Bose–Hubbard model on the edge-centred honeycomb lattice at filling 1/3

Each site of the infinite edge-centred honeycomb lattice (A sites at the corners of hexagons and B sites on their edges) holds any number of bosons, n = b†b. An A site (2/5 of all) has 3 neighbours, and a B site has 2 neighbours.
H = −Σ_⟨ij⟩ K_ij + Σ u_i, with K_ij = b_i†b_j + h.c. and u = 3n(n − 1).
Bound e, the lowest energy per site at mean density ⟨n⟩ = 1/3.

Bounds and percentage ranges are rounded outwards (lower ends down, upper ends up). Gaps and other percentages come from the printed numbers.

Anderson's bound writes H as a sum of overlapping cluster Hamiltonians h, each at least its lowest level. A chemical potential handles the density: replacing u by v = u + 2.45n shifts e by 49/60. Each h conserves N = Σ n, so small N can be diagonalized (levels at or near the minimum are rounded down, to certified floors). For the tail of large N, h is bounded by a sum of one-site floors, since ±K_ij ≤ n_i + n_j.
A bond, from A to B, has h = −K₁₂ + (1/3)v₁ + ½v₂. On |0, 2⟩, |1, 1⟩, |2, 0⟩ it is [5.45, −√2, 0; −√2, 49/24, −√2; 0, −√2, 109/30]. For N = 0…2 the lowest levels are 0, 0.0002, 0.878. For whole n the floor is n² − (71/60)n ≥ 0.3n − 29/60 on A and 1.5n² − 1.275n ≥ 0.3n − 0.075 on B, so h ≥ 0.3N − 67/120, which is at least 0.0416 from N = 2 on. So e ≥ −49/60 + 1.2 × 0 ≥ −0.817.

For the star of bonds around an A site, let h be u + 1.48n at the centre, plus the mean of 1.5u + 2.22n − 3K over its 3 neighbours. For N = 0…4 the lowest levels are 0, −0.6612, −0.661, −0.149, 1.063. For whole n the floor is 3n² − 4.52n ≥ 2.5n − 4.02 on the centre and 1.5n² − 1.76n ≥ 2.5n − 2.76 on each of 3 tips, so h ≥ 2.5N − 12.3, which is at least 0.2 from N = 5 on. The stars add up to H with u replaced by u + 1.48n, so e ≥ −37/75 + 0.4 × (−0.6612) ≥ −0.758.

Trial states bound e from above. The best Gutzwiller product of one-site states that was found has probabilities P(0), P(1), … ≈ 0.632, 0.350, 0.018, <0.001, … with |⟨b⟩| = 0.59 on A, and 0.711, 0.280, 0.009, <0.001, … with |⟨b⟩| = 0.52 on B. From its unrounded amplitudes, on-site energy 0.0769 and hopping −0.7278 give e ≤ −0.650. Products of clusters of 2 and 1 sites, holding 1/3 of the bonds, give −0.660. Those of 4 and 2 sites, holding 7/12 of the bonds, give −0.671.

In the table, a cluster's bonds first have equal weights within a class, each with its share of its ends. Then each u, n and bond gets its own weight. The chemical potential is optimized for every entry. Sectors up to the listed N (lower for a row's smaller clusters) are certified one by one, on symmetric states, which hold the lowest level by Perron–Frobenius. A double star is a bond and every bond that touches it. A ball of radius 2 has the sites within two steps of one, and their bonds. Gaps from the reweighted bounds to −0.671 are relative to T = 0.732, the size of the hopping energy in the cluster product.
clusters | sites | N ≤ | states in the largest sector | e ≥ (equal) | e ≥ (reweighted) | gap | seconds
bonds | 2 | 24 | 25 | −0.817 | −0.817 | 20% | 0.1
stars | 4, 3 | 5 | 16 | −0.775 | −0.758 | 12% | 0.2
double stars | 5 | 6 | 130 | −0.743 | −0.738 | 9.2% | 0.3
balls of radius 2 | 7, 7 | 10 | 1508 | −0.738 | −0.722 | 7.0% | 2

Once averaged over the lattice's symmetries, a state has the same ⟨n⟩, ⟨u⟩ and ⟨K⟩ throughout each class, and reweighting exploits that. The optimum of the equally weighted balls of radius 2 has these uncertified averages (leaving out a cluster whose bonds' best weights are nearly 0, where any missing share lies):
part | averages | its best share of the class's u or K
α: 1 A site of degree 3 | ⟨n⟩ = 0.37, ⟨u⟩ = 0.069 | 0.73
β: 3 B sites of degree 2 | ⟨n⟩ = 0.32, ⟨u⟩ = 0.028 | 0.99
γ: 3 A sites of degree 1 | ⟨n⟩ = 0.50, ⟨u⟩ = 0.043 | 0.26
3 bonds α–β | ⟨K⟩ = 0.61 | 0.68
3 bonds β–γ | ⟨K⟩ = 0.77 | 0.31
After reweighting, ⟨u⟩ = 0.057 on A sites, ⟨u⟩ = 0.028 on B sites and ⟨K⟩ = 0.63 on bonds. Leaving the weights of n, of u or of the bonds unoptimized gives −0.730, −0.727 or −0.732. With all weights free, also making equivalent sites agree on every P(n) up to n = 4 gives −0.721. Thus −0.721 ≤ e ≤ −0.671, and the Gutzwiller bound is too high by 2.8% to 9.7% of T.

With the hopping scaled by s, using reweighted balls of radius 2:
s | e ≥ | Gutzwiller e ≤ | its largest |⟨b⟩|
1/4 | −0.171 | −0.142 | 0.52
1/2 | −0.349 | −0.301 | 0.55
3/4 | −0.533 | −0.472 | 0.57
5/4 | −0.913 | −0.835 | 0.60
3/2 | −1.107 | −1.023 | 0.60
2 | −1.499 | −1.408 | 0.61
As e is concave in s, the true hopping energy at s = 1 is at least (−1.499 + 0.671)/1 = −0.828 and at most (−0.671 + 0.171)/0.75 < −0.666.